Bounds on the charge gap of a C₁₂H₁₀ hydrocarbon with one square and one pentagon in the Pariser–Parr–Pople model

The molecule is C₁₂H₁₀, with the SMILES C=C1C(=C)C(=C2C=CC=C2)C1=C. Its 12 carbons, numbered in that order, have one π orbital each, and the 13 bonds are 1–2–3–4, 5–6–7–8–9–10, 11–12, 2–11, 3–5, 5–11 and 6–10. The Hamiltonian is H = −t Σ hᵢⱼ + U Σ nᵢ↑nᵢ↓ + Σ Vᵢⱼ(nᵢ − 1)(nⱼ − 1), where hᵢⱼ = Σσ (c†ᵢσ cⱼσ + h.c.) hops along a bond. Here t = 2.4 eV and U = 11.26 eV. The geometry is idealized as flat, with bonds of 1.4 Å, regular rings and radial bonds from the rings; 3–5–6–10 is trans. The last sum has each pair of atoms once. At r Å apart, Vᵢⱼ is Ohno's form U/√(1 + (Ur/14.4)²) rounded to 0.01 eV, which at the shortest distances gives 7.59 eV at 1.40 Å, 6.11 eV at 1.98 Å and 5.54 eV at 2.265 Å.

E(N) is the lowest energy of this finite lattice model with N π electrons and any spin. We bound Δ = E(13) + E(11) − 2E(12), the model's ionization energy less its electron affinity.

Bounds are rounded outwards (lower ones down, upper ones up). Differences and percentages come from the printed numbers.

The Hückel levels are −5.9750, −4.7647, −2.4000 (twice), −1.4833, −1.3208, 0.2871, 1.7501, 2.4000, 3.8833, 4.0967 and 5.9266 eV, so 12 free electrons close a shell below a gap of 1.6079 eV. Atom by atom, the frontier orbitals are (0.54, 0.30, −0.19, −0.34, −0.06, 0.35, 0.12, −0.28, −0.28, 0.12, −0.19, −0.34) at −1.3208 eV and (0.12, −0.01, −0.06, 0.51, −0.49, 0.18, 0.23, −0.21, −0.21, 0.23, −0.06, 0.51) at 0.2871 eV. The interaction alone is least for occupations such as 111111111110, 111111111111 and 211111111111, with 11, 12 and 13 electrons.

energy | N = 11 | N = 12 | N = 13 | second difference
free electrons | −35.3668 | −36.6876 | −36.4005 | 1.6079
least interaction energy | 0 | 0 | 11.26 | 11.26
best determinant found (upper bounds) | −26.217 | −23.960 | −15.929 | 5.774
Lanczos vector (upper bounds) | −27.784 | −25.893 | −17.462 | 6.540

The Lanczos vectors have spins 1/2, 0 and 1/2. To prove Δ > 0, lower bounds on E(11) and E(13) must add up to more than 2×(−25.893) = −51.786 eV. For each N we minimize ⟨H⟩ over moments for which ⟨A†B⟩ is a positive semidefinite matrix and ⟨A†(Σnᵢ − N)⟩ = 0, averaging over the symmetry (3↔11, 4↔12, 7↔10, 8↔9), and verify the dual solution in interval arithmetic. For N = 11 and 13 every multiplet has a member with total Sᶻ = ½, so that is fixed too. Rung 0 draws A and B from 1, cᵢσ, nᵢ, nᵢ↑nᵢ↓, cᵢ↑cᵢ↓ and the spins Sᵢ, and each later rung adds a family, all together with adjoints, spin-rotated images and i ↔ j.

rung | added | most moments | seconds | E(11) ≥ | E(12) ≥ | E(13) ≥ | Δ ≥ | Δ ≤
0 | – | 506 | 0.7 | −37.049 | −36.070 | −26.891 | −12.154 | 26.894
1 | nᵢ↓cᵢ↑ on the 12 atoms | 726 | 1.2 | −33.135 | −30.699 | −22.501 | −3.850 | 16.152
2 | c†ᵢσ cⱼσ′ and cᵢσ cⱼσ′ on the 13 bonds | 2028 | 19 | −30.646 | −28.266 | −19.850 | 1.290 | 11.286
3 | Sᶻᵢcⱼ↑ + S⁻ᵢcⱼ↓ on the 13 bonds | 2814 | 36 | −29.863 | −27.501 | −19.249 | 2.674 | 9.756
4 | nᵢcⱼ↑ on the 13 bonds | 4114 | 100 | −29.301 | −26.987 | −18.663 | 3.822 | 8.728

Rung 2 is the first to prove Δ > 0. By the last, 12 electrons are favoured over both 11 and 13 for every chemical potential between −25.893 + 29.301 = 3.408 and −18.663 + 25.893 = 7.230 eV. From rung 3 on, the interaction provably widens the free gap of 1.6079 eV. The last brackets on the three energies are 1.517, 1.094 and 1.201 eV wide, which makes that on Δ 4.906 eV wide, or 75% of the trial states' |Δ|.

Rung 3 gives these bounds when it is told less about the sector.

rung 3 with | E(11) ≥ | E(12) ≥ | E(13) ≥ | Δ ≥ | Δ ≤
no condition on Sᶻ | −30.024 | −27.501 | −19.425 | 2.337 | 9.756
only ⟨Σnᵢ⟩ = N | −30.024 | −27.501 | −19.426 | 2.336 | 9.756

These are some of the last rung's uncertified moments, with the symmetry-averaged trial states' in brackets.

moment | N = 11 | N = 12 | N = 13
⟨n₁⟩ | 0.832 (0.875) | 0.989 (0.989) | 1.155 (1.136)
⟨n₂⟩ | 1.015 (1.068) | 1.005 (1.006) | 0.987 (0.956)
⟨n₃⟩ | 0.994 (1.037) | 1.003 (1.010) | 1.018 (1.005)
⟨n₄⟩ | 0.812 (0.803) | 0.970 (0.965) | 1.142 (1.119)
⟨n₅⟩ | 0.884 (0.734) | 0.938 (0.923) | 1.013 (1.008)
⟨n₆⟩ | 0.993 (1.155) | 0.998 (0.971) | 1.061 (1.099)
⟨n₇⟩ | 0.924 (0.796) | 1.052 (1.075) | 1.111 (1.133)
Σ⟨nᵢ↑nᵢ↓⟩ | 1.676 (1.875) | 2.091 (2.187) | 2.721 (2.863)

For the plain Hubbard model on the same graph, in units of t, rung 2 gives:

model | E(11) | E(12) | E(13) | Δ ≥ | trial Δ | Δ ≤
Hubbard, U = 1t | [−12.732, −12.415] | [−12.689, −12.482] | [−12.071, −11.901] | 0.161 | 0.648 | 1.062
Hubbard, U = 2t | [−11.340, −10.604] | [−10.796, −10.171] | [−9.573, −9.060] | −0.571 | 0.678 | 1.928
Hubbard, U = 4t | [−9.463, −8.093] | [−8.207, −6.969] | [−5.591, −4.465] | −1.116 | 1.380 | 3.856